Ising model on the hcp lattice, with J₁, J₁′ and J₄

The infinite hcp lattice consists of the integer points (x, y, z) with x − y ≡ 0 mod 3 for even z and x − y ≡ 1 mod 3 for odd z, with metric R² = x² + xy + y² + 2z². Each site has a spin σ = ±1, and H = Σ J σᵢσⱼ, counting each pair once, with couplings labelled by symmetry class.

class | R² | example | pairs per site
1 | 3 | (0,0,0) to (1,1,0), Δz = 0 | 3
1′ | 3 | (0,0,0) to (1,0,1), Δz = ±1 | 3
4 | 9 | (0,0,0) to (2,1,1), Δz = ±1 | 6

Bound the ground-state energy per site, E₀, for (J₁, J₁′, J₄) = (2, −1, 1), (2, 1, −1), (3, 1, 1), (4, −1, −1), (3, −2, 3), (6, 5, −6) and (5, −3, −4).

With spatial averages C = ⟨σᵢσⱼ⟩, the energy per site is E = 3J₁C₁ + 3J₁′C₁′ + 6J₄C₄. An inequality that holds in every state of a small cluster can be averaged over all the cluster's symmetry images. That makes it a linear constraint on these moments in any configuration, periodic or not. Below, a, b, c, … are the values on a cluster's sites, in order, and brackets give the classes of their pairs. Each step adds a constraint that the last optimum violates, and minimizes E again. The steps were picked from a wider search, with the final certificate known.

For (2, −1, 1), E = 6C₁ − 3C₁′ + 6C₄. Term by term, E ≥ −15 at the moments (C₁, C₁′, C₄) = (−1, 1, −1).
On the triangle a (0,0,0), b (−1,2,0), c (2,1,1) [ab in class 1; ac, bc in 4], ⟨(a+b+c)²⟩ = 3 + 2C₁ + 4C₄ ≥ 1, as the sum is odd, so L₁ = 1 + C₁ + 2C₄ ≥ 0. It was −2 at the last optimum; now linear programming gives E ≥ −9 at (−1, 1, 0).
On the equilateral triangle a (0,0,0), b (1,1,0), c (1,0,1) [ab in 1; ac, bc in 1′], (a+b−c)² ≥ 1 gives L₂ = 1 + C₁ − 2C₁′ ≥ 0. It was −2; now E ≥ −6 at (−1, 0, 0).
On (0,0,0), (1,1,0), (−1,2,0) [all pairs in class 1], (a+b+c)² ≥ 1 gives L₃ = 1 + 3C₁ ≥ 0. It was −2; now E ≥ −5 at (−1/3, 1/3, −1/3).
The certificate is E + 5 = 3L₁ + (3/2)L₂ + (1/2)L₃, in which no term is negative. From above, a search of periodic cells suggests σ = −1 only where y ≡ 0, 1 mod 4 (8-site cell). Per cell 16 of 24, 8 of 24 and 32 of 48 pairs are antiparallel, which matches the optimum, so E₀ = −5.
Relative to the ordering energy (a uniformly random configuration’s energy minus this one’s), 5, the gap went 200%, 80%, 20%, 0, and dropping one constraint reopens it to 80% (L₁), 40% (L₂) or 20% (L₃). For general couplings the multipliers are 3J₄ on L₁, −3J₁′/2 on L₂ and (2J₁ + J₁′ − 2J₄)/2 on L₃. Varying J₄ alone, the proof holds for 0 ≤ J₄ ≤ 3/2. Below 0 the structure is beaten by σ = −1 only where x + y + z ≡ 0 mod 2 (4-site cell), with moments (−1/3, 1/3, 1/3). Above 3/2 it is beaten by σ = −1 only where 2x − 4y + 7z ≡ 0, 1, 2, 3, 6, 11 mod 14 (14-site cell), with moments (−1/7, 3/7, −3/7).

For (2, 1, −1), E = 6C₁ + 3C₁′ − 6C₄. With L₁ to L₃, E ≥ −11 at (−1/3, −1, 1).
On the sites of L₁, (a+b−c)² ≥ 1 gives L₄ = 1 + C₁ − 2C₄ ≥ 0. It was −4/3; now E ≥ −7 at (−1/3, −1, 1/3).
On the sites of L₂, (a+b+c)² ≥ 1 gives L₅ = 1 + C₁ + 2C₁′ ≥ 0. It was −4/3; now E ≥ −5 at (−1/3, −1/3, 1/3).
The certificate is E + 5 = (1/2)L₃ + 3L₄ + (3/2)L₅. Take σ = −1 only where y + 2z ≡ 0, 1 mod 4 (8-site cell). Per cell 16 of 24, 16 of 24 and 16 of 48 pairs are antiparallel, which matches the optimum, so E₀ = −5.
Relative to the ordering energy, 5, the gap went 120%, 40%, 0, and dropping one constraint reopens it to 20% (L₃), 80% (L₄) or 40% (L₅). For general couplings the multipliers are (2J₁ − J₁′ + 2J₄)/2 on L₃, −3J₄ on L₄ and 3J₁′/2 on L₅. Varying J₄ alone, the proof holds for −3/2 ≤ J₄ ≤ 0. Below −3/2 the structure is beaten by σ = −1 only where 2x − 4y + 7z ≡ 0, 1, 2, 5, 7, 8, 12 mod 14 (14-site cell), with moments (−1/7, −3/7, 3/7). Above 0 it is beaten by σ = −1 only where x + y ≡ 0 mod 2 (4-site cell, B19 order), with moments (−1/3, −1/3, −1/3).

For (3, 1, 1), E = 9C₁ + 3C₁′ + 6C₄. With L₁ to L₅, E ≥ −6 at (−1/3, −1/3, −1/3).
The certificate is E + 6 = 3L₁ + (3/2)L₃ + (3/2)L₅. Take σ = −1 only where x + y ≡ 0 mod 2 (4-site cell, B19 order). Per cell 8 of 12, 8 of 12 and 16 of 24 pairs are antiparallel, which matches the optimum, so E₀ = −6.
Relative to the ordering energy, 6, dropping one constraint reopens the gap to 67% (L₁), 50% (L₃) or 33% (L₅). The simpler choice of σ = −1 only where z ≡ 1 mod 2 (2-site cell) has moments (1, −1, −1), so the certificate's nonzero term is L₃ = 4, and it lies (3/2)·4 = 6 above the lower bound.

For (4, −1, −1), E = 12C₁ − 3C₁′ − 6C₄. With L₁ to L₅, E ≥ −7 at (−1/3, 1/3, 1/3).
The certificate is E + 7 = (3/2)L₂ + (5/2)L₃ + 3L₄. Take σ = −1 only where x + y + z ≡ 0 mod 2 (4-site cell). Per cell 8 of 12, 4 of 12 and 8 of 24 pairs are antiparallel, which matches the optimum, so E₀ = −7.
Relative to the ordering energy, 7, dropping one constraint reopens the gap to 29% (L₂), 71% (L₃) or 57% (L₄). As C₄ = 1/3 + (1/6)L₃ − (1/2)L₄, any configuration within ε of E₀ has 1/3 − (1/6)ε ≤ C₄ ≤ 1/3 + (1/15)ε.

For (3, −2, 3), E = 9C₁ − 6C₁′ + 18C₄. With L₁ to L₅, E ≥ −15 at (1, 1, −1).
On (0,0,0), (1,1,0), (0,−1,1) [ab in 1; ac in 1′; bc in 4], (b+c−a)² ≥ 1 gives L₆ = 1 − C₁ − C₁′ + C₄ ≥ 0. It was −2; now E ≥ −12 at (0, 1/2, −1/2).
On a (0,0,0), b (1,1,0), c (−1,2,0), d (0,3,0), e (1,0,1), f (−1,1,1), g (2,1,1), k (0,2,1), add these lines, whose means follow the arrows:
  5(ac + ef) − (bc + ek) − 2(bd + gk) → 4C₁
  −2(be + bg + ck + dk) − 4(ae + af + cf) → −20C₁′
  4(ag + cg + de + df) → 16C₄
  4dg − (ak + bf) − 2ce → 0, in a further class 2, with R² = 6
Over 2⁸ states the least sum is −16, so L₇ = 4 + C₁ − 5C₁′ + 4C₄ ≥ 0. It was −1/2; now E ≥ −81/7 at (−1/7, 3/7, −3/7).
The certificate is E + 81/7 = (51/7)L₁ + (6/7)L₂ + (6/7)L₇. Take σ = −1 only where 2x − 4y + 7z ≡ 0, 1, 2, 3, 6, 11 mod 14 (14-site cell). Per cell 24 of 42, 12 of 42 and 60 of 84 pairs are antiparallel, which matches the optimum, so E₀ = −81/7.
Relative to the ordering energy, 81/7, the gap went 30%, 3.7%, 0, and dropping one constraint reopens it to 78% (L₁), 2.0% (L₂) or 3.7% (L₇). The simpler choice of σ = −1 only where y ≡ 0, 1 mod 4 (8-site cell) has moments (−1/3, 1/3, −1/3), so the certificate's nonzero term is L₇ = 2/3, and it lies (6/7)·(2/3) = 4/7 above the lower bound.

For (6, 5, −6), E = 18C₁ + 15C₁′ − 36C₄. With L₁ to L₇, E ≥ −33 at (1, −1, 1).
On the sites of L₆, (a−b+c)² ≥ 1 gives L₈ = 1 − C₁ + C₁′ − C₄ ≥ 0. It was −2; now E ≥ −51/2 at (0, −1/2, 1/2).
On the sites of L₇, add:
  5(ac + ef) − (bc + ek) − 2(bd + gk) → 4C₁
  4(ae + af + cf) + 2(be + bg + ck + dk) → 20C₁′
  −4(ag + cg + de + df) → −16C₄
  2ce + ak + bf − 4dg → 0, in class 2
Over 2⁸ states the least sum is −16, so L₉ = 4 + C₁ + 5C₁′ − 4C₄ ≥ 0. It was −1/2; now E ≥ −171/7 at (−1/7, −3/7, 3/7).
The certificate is E + 171/7 = (96/7)L₄ + (15/7)L₅ + (15/7)L₉. Take σ = −1 only where 2x − 4y + 7z ≡ 0, 1, 2, 5, 7, 8, 12 mod 14 (14-site cell). Per cell 24 of 42, 30 of 42 and 24 of 84 pairs are antiparallel, which matches the optimum, so E₀ = −171/7.
Relative to the ordering energy, 171/7, the gap went 35%, 4.4%, 0, and dropping one constraint reopens it to 68% (L₄), 2.3% (L₅) or 4.4% (L₉). As C₁ = −1/7 + (4/7)L₄ + (5/7)L₅ − (2/7)L₉, any configuration within ε of E₀ has −1/7 − (2/15)ε ≤ C₁ ≤ −1/7 + (1/3)ε.

For (5, −3, −4), E = 15C₁ − 9C₁′ − 24C₄. With L₁ to L₉, E ≥ −18 at (1, 1, 1).
The certificate is E + 18 = (9/2)L₂ + (21/2)L₄ + 3(1 − C₄). Take σ = +1 everywhere. Per cell 0 of 6, 0 of 6 and 0 of 12 pairs are antiparallel, which matches the optimum, so E₀ = −18.
Relative to the ordering energy, 18, dropping one constraint reopens the gap to 22% (L₂) or 78% (L₄). For general couplings the multipliers are −3J₁′/2 on L₂, (6J₁ + 3J₁′)/2 on L₄ and −6J₁ − 3J₁′ − 6J₄ on (1 − C₄). Varying J₄ alone, the proof holds for J₄ ≤ −7/2. Above −7/2 the structure is beaten by σ = −1 only where x + y + z ≡ 0 mod 2 (4-site cell), with moments (−1/3, 1/3, 1/3).

The searches whose results were kept took 0.2 s, with candidate clusters and inequalities already listed.